Weighted clusters for the spin-1/2 XY model on a modulated kagome lattice, J = (0.6, 1), Δ = 0

Spins 1/2 sit on an infinite kagome lattice with a periodic pattern of couplings. Its 2D cell has nine sites (A1 to A6, B1 to B3), and B2(0,1) is B2 shifted by (0,1) cells. Each cell's 18 bonds form two symmetry classes:
class 1, J₁ = 0.6: A1–A2, A1–A3, A2–A5, A3–A4, A4–A6, A5–A6 (making hexagons)
class 2, J₂ = 1: A1–B1, A1–B3, A2–B1, A2–B2, A3–B2(0,1), A3–B3, A4–B1(1,0), A4–B2(0,1), A5–B2, A5–B3(1,−1), A6–B1(1,0), A6–B3(1,−1) (making a connected net)
H = Σ J (SˣᵢSˣⱼ + SʸᵢSʸⱼ + Δ SᶻᵢSᶻⱼ) counts each bond once, with Δ = 0 and ħ = 1. Bound the ground-state energy per site, e.

Bounds are rounded outwards (lower ones down, upper ones up). Gaps and percentages come from the printed numbers.

Let t₁, t₂ be the means of ⟨SˣSˣ + SʸSʸ⟩ over each class and z₁, z₂ those of ⟨SᶻSᶻ⟩ over each class. Then e = 0.4 t₁ + (4/3)t₂. One bond splits by its total Sᶻ, with levels −0.3, 0.3, 0 in class 1; −0.5, 0.5, 0 in class 2. Term by term, e ≥ −(2/3) × 0.3 − (4/3) × 0.5 > −0.8667.

Any state bounds e from above. These repeat a unit along the given cell vectors, perhaps with commuting or disjoint gates on top, so that interval arithmetic can evaluate them on the infinite lattice.
optimized unit | repeated by | e ≤
nine unentangled spins | (1,0) (0,1) | −0.2388
nine spins with 18 commuting gates exp(−iθSᶻSᶻ), one a bond, in local axes | (1,0) (0,1) | −0.2838
one 15-site and one 12-site cluster | (1,0) (1,−3) | −0.2809
one 16-site and one 2-site cluster joined by three 4-site gates | (1,0) (1,−2) | −0.2918

For Anderson's cluster bound, spread one cell's total couplings, 3.6 for t₁, 12 for t₂, 0 for z₁ and 0 for z₂, over the matching terms in a cluster, to make an operator W. Averaged over its symmetry copies, ⟨W⟩ = 9e in the ground state, so e ≥ λ/9 for its lowest eigenvalue λ. The weights can be tuned, and other terms added with weights that cancel over equivalent places, since neither changes that average. These are six of 50 clusters tried with tuned weights, each the best trade-off of bound and simplicity in its size range, except V, picked as a weaker contrast:
I, B1 with its four neighbours: B1, A1, A2, A4(−1,0), A6(−1,0)
II, a class-2 bond with four of its five neighbours and one further site: A1, B1, A2, A4(−1,0), A6(−1,0), B3, B2(−1,1)
III, A1 with its four neighbours and four further sites: A1, A2, A3, B1, B3, A4(−1,0), A5(−1,1), A6(−1,0), A6(−1,1)
IV, a class-2 hexagon with its six neighbours: A1, B1, A4(−1,0), B2(−1,1), A5(−1,1), B3, A2, A3, A3(−1,0), A6(−1,0), A2(−1,1), A6(−1,1)
V, a class-1 hexagon with its six neighbours: A1, A2, A5, A6, A4, A3, B1, B2, B3, B1(1,0), B2(0,1), B3(1,−1)
VI, A1 with its four neighbours and nine further sites: A1, B1, B3, A4(−1,0), A5(−1,1), B2(−1,1), A2, A3, A6(−1,0), A6(−1,1), B2, B2(0,1), A3(−1,0), A2(−1,1)

The table has certified lower bounds on e, with the number of free weights in brackets. The gap is from a row's best bound to the best trial state's energy, relative to that energy's magnitude, 0.2918.
cluster | sites | bonds by class | equal weights | tuned weights | added pair terms | added four-site terms | gap | seconds
I | 5 | 2+4 | −0.3037 | none free | none free | none free | 4.1% | <0.1
II | 7 | 2+6 | −0.4020 | −0.3025 (4) | −0.3023 (8) | −0.3021 (22) | 3.5% | 0.3
III | 9 | 4+8 | −0.3016 | −0.2995 (8) | −0.2992 (16) | not run | 2.5% | 0.4
IV | 12 | 6+12 | −0.2997 | −0.2982 (2) | −0.2980 (4) | not run | 2.1% | 1
V | 12 | 6+12 | −0.3588 | none free | none free | none free | 23% | 0.4
VI | 14 | 6+14 | −0.3343 | −0.2980 (16) | −0.2973 (58) | not run | 1.9% | 40
On VI, tuned weights close 85% of the gap from −0.3343 and added pair terms 1.6%. The 9 sites of III beat the 12 of V by 0.0596.

Number the sites of IV from 1 to 12. Each row's terms share its weight evenly.
for | terms | equal weight | mean in a ground state of that W | tuned weight
t₁ | 1–7, 1–8, 3–9, 3–10, 5–11, 5–12 | 3.6 | 0.201 | 3.6
t₂ | 1–2, 1–6, 2–3, 3–4, 4–5, 5–6 | 6 | −0.272 | 7
t₂ | 2–7, 2–10, 4–9, 4–11, 6–8, 6–12 | 6 | −0.298 | 5
z₁ | 1–7, 1–8, 3–9, 3–10, 5–11, 5–12 | 0 | 0.019 | 0
z₂ | 1–2, 1–6, 2–3, 3–4, 4–5, 5–6 | 0 | −0.061 | −0.9
z₂ | 2–7, 2–10, 4–9, 4–11, 6–8, 6–12 | 0 | −0.064 | 0.9
Equal weights let t₂ be −0.298 on 2–7 but −0.272 on the equivalent 1–2. Tuning gives these two terms the weights 0.83 and 1.2, and both means become −0.281 in a mixture of the tuned W's lowest states. For total Sᶻ = 0, 1, 2, 3, 4, W's lowest levels are −2.6836, −2.6789, −2.6602, −2.5832, −2.0073, and no other sector goes below the least of them. With these rounded weights, interval Cholesky factorization proves W ≥ −2.6836, so e ≥ −0.2982.

That optimum still tells apart operators that the lattice makes equivalent. Added terms equalize the set below, the best of up to four tried, using one of the two further free weights.
added terms | mean beforehand | weight
SˣSˣ + SʸSʸ on 1–3, 1–5, 3–5 | 0.251 | −0.2
SˣSˣ + SʸSʸ on 7–10, 8–12, 9–11 | 0.265 | 0.2
The six earlier weights are now 3.6, 6.4, 5.6, 0, 0.1, −0.1. With this rounding, W ≥ −2.6822, so e ≥ −0.2981, a gain of 0.0001. The table's −0.2980 comes from a separate certificate, with all four free weights tuned to seven decimals.

The best lower bound is the table's entry for VI with added pair terms, whose certificate isn't printed. So −0.2973 ≤ e ≤ −0.2918, which is 0.0530 to 0.0585 below the unentangled state's −0.2388. Diagonalizing 9 sites with periods (1,0) (0,1) gives an uncertified −0.2998, which the lower bound rules out for the infinite lattice.
uncertified mean | optimum of cluster VI | best trial state | difference × coefficient in e
t₁ | 0.1814 | 0.1816 | 0.0001
t₂ | −0.2773 | −0.2734 | 0.0052
z₁ | 0.0225 | 0.0291 | 0.0000
z₂ | −0.0639 | −0.0648 | 0.0000
The last column adds up to 0.0053, which differs from cluster VI's gap of 0.0055 owing to rounding.

Retuning cluster IV, without added terms, at other values of Δ gives these bounds, beside its uncertified means:
Δ | e ≥ | t₁ | t₂ | z₁ | z₂
−0.6 | −0.2671 | 0.14 | −0.22 | 0.10 | −0.001
−0.4 | −0.2734 | 0.17 | −0.27 | 0.05 | −0.05
−0.2 | −0.2844 | 0.18 | −0.28 | 0.04 | −0.06
0.2 | −0.3147 | 0.18 | −0.28 | 0.002 | −0.07
0.4 | −0.3356 | −0.05 | −0.20 | −0.06 | −0.08
0.8 | −0.3872 | −0.07 | −0.19 | −0.06 | −0.08
Used as a trial state at another Δ, the original ground state has energy e + (0.4 z₁ + (4/3)z₂)(Δ), which can't be below that row's bound. Since e ≤ −0.2918, Δ = 0.4 gives 0.4 z₁ + (4/3)z₂ ≥ (−0.3356 + 0.2918)/0.4 ≥ −0.110 and Δ = −0.4 gives 0.4 z₁ + (4/3)z₂ ≤ (−0.2734 + 0.2918)/(−0.4) ≤ −0.046.